Lower bounds from smaller clusters, for charges (−1, −1, −1, −1, +3) of masses (10, 10, 1.5, 1.5, 1)

Five point charges move in continuous three-dimensional space, with H = Σ pᵢ²/2mᵢ + Σᵢ<ⱼ qᵢqⱼ/rᵢⱼ and ħ = 1. Particles 1 to 5 have charges −1, −1, −1, −1, +3 and masses 10, 10, 1.5, 1.5, 1. E is the bottom of the spectrum, at zero total momentum, with identical particles symmetric in space. Labels such as 15 name groups of particles. Bound E by splitting H.

Bounds are rounded outwards (lower ones down, upper ones up). Gaps, and percentages of them, come from the printed numbers.

If H is split into pieces, E is at least the sum of their ground energies. An attraction −g/r with kinetic energy νk²/2, where the momentum k is conjugate to the separation, has the ground energy −g²/(2ν). An isolated pair has ν = 1/mᵢ + 1/mⱼ:
attracting pairs | g | ν | energy alone
15, 25 | 3 | 1.1 | −45/11
35, 45 | 3 | 5/3 | −2.7

Drop the repulsions (12, 13, 14, 23, 24, 34) and divide each particle's kinetic energy equally among its attractions. Rounded down, the pairs get ν₁₅ = ν₂₅ = 0.35; ν₃₅ = ν₄₅ = 11/12, so E ≥ −½[2 × 9/0.35 + 2 × 9/(11/12)] ≥ −35.533. Better, particle 5 gives 0.5 to 15 and 0.5 to 25. Then ν₁₅ = ν₂₅ = 0.6; ν₃₅ = ν₄₅ = 2/3, and E ≥ −½[2 × 9/0.6 + 2 × 9/(2/3)] = −28.500.

At zero total momentum p₁ can be eliminated, and any combination Σcₙpₙ with cⱼ − cᵢ = 1 (and c₁ = 0) is conjugate to the separation of i and j. A semidefinite program picks
k₁₅ = 0.377p₂ + 0.406p₃ + 0.406p₄ + p₅, ν₁₅ = 0.702
k₂₅ = −0.377p₂ + 0.029p₃ + 0.029p₄ + 0.623p₅, ν₂₅ = 0.702
k₃₅ = −0.764p₃ + 0.01p₄ + 0.236p₅, ν₃₅ = 1.112
k₄₅ = 0.01p₃ − 0.764p₄ + 0.236p₅, ν₄₅ = 1.112
To three decimals, Σνk² is 0.2p₂² + 0.765p₃² + 0.765p₄² + 1.098p₅² + 0.2p₂·p₃ + 0.2p₂·p₄ + 0.2p₂·p₅ + 0.199p₃·p₄ + 0.2p₃·p₅ + 0.2p₄·p₅, and twice the kinetic energy is 0.2p₂² + 0.767p₃² + 0.767p₄² + 1.1p₅² + 0.2p₂·p₃ + 0.2p₂·p₄ + 0.2p₂·p₅ + 0.2p₃·p₄ + 0.2p₃·p₅ + 0.2p₄·p₅. Unrounded, the latter minus the former is positive semidefinite. So E ≥ −½[2 × 9/0.702 + 2 × 9/1.112] ≥ −20.915.

A triple can also keep part of a repulsion. Each takes a positive part of the kinetic form, which fixes its three ν (rounded here, with their shares of the isolated values; the rest of each is spent in triples that lack that pair). Its energy is at least inf (hφ)/φ for its Hamiltonian h and any φ > 0 (Barta). Here log φ is a polynomial of 255 terms in compactified distances, and Bernstein expansions verify the infimum. With optimized shares:
125: potential −1.59/r₁₅ − 1.59/r₂₅ + 1/r₁₂, with ν₁₅ = 0.5374 (49%), ν₂₅ = 0.5374 (49%), ν₁₂ = 0.0414 (21%). Its pair 15 alone would have −2.352, and the triple is above −3.6165.
135 (and likewise 145, 235, 245): potential −0.705/r₁₅ − 1.035/r₃₅ + 1/r₁₃, with ν₁₅ = 0.2084 (19%), ν₃₅ = 0.4334 (26%), ν₁₃ = 0.0923 (12%). Its pair 35 alone would have −1.236, and the triple is above −1.2465.
345: potential −0.93/r₃₅ − 0.93/r₄₅ + 1/r₃₄, with ν₃₅ = 0.4817 (29%), ν₄₅ = 0.4817 (29%), ν₃₄ = 0.4582 (34%). Its pair 35 alone would have −0.8978, and the triple is above −0.9119.
So E ≥ −3.6165 − 4 × 1.2465 − 0.9119 ≥ −9.515.

From above, 300 correlated Gaussians give E ≤ −8.621, in ball arithmetic. Relative to that energy:
pieces | E ≥ | gap | seconds
pairs, equal shares | −35.533 | 312% | –
pairs, tuned shares | −28.500 | 231% | –
pairs, mixed momenta | −20.915 | 143% | 0.02
triples | −9.515 | 10% | 71
Thus −9.515 ≤ E ≤ −8.621, from the row for triples. Triples close 93% of the gap that pairs leave.

The rest is uncertified. The triples' own trial energies add up to −9.455, so up to about 6.7% of their gap comes from bounding them, and the rest from the splitting. With the repulsions dropped, the best triples would give about −20.3. In the Gaussian state the repulsion is 2.41 (12), 3.39 (13, 14, 23, 24) and 0.450 (34), or 51% of the pairs' gap of 12.294. Each triple's mean in that state exceeds its bound. The last column is the loss, relative to |E|, of the best splitting without that triple and its copies.
triple | mean | excess, over all copies | loss without it
125 | −3.4527 | 0.1638 | 35%
135 (×4) | −1.0993 | 0.5888 | 65%
345 | −0.7718 | 0.1401 | 6.9%

The relaxations' optimal ⟨1/r⟩, beside the Gaussian state's:
pairs | coupling | pairs' optimum | triples' optimum | Gaussians
12 | +1 | dropped | 2.0 | 2.41
13, 14, 23, 24 | +1 | dropped | 0.78 | 0.847
15, 25 | −3 | 4.27 | 2.9 | 2.99
34 | +1 | dropped | 0.36 | 0.450
35, 45 | −3 | 2.70 | 1.2 | 0.927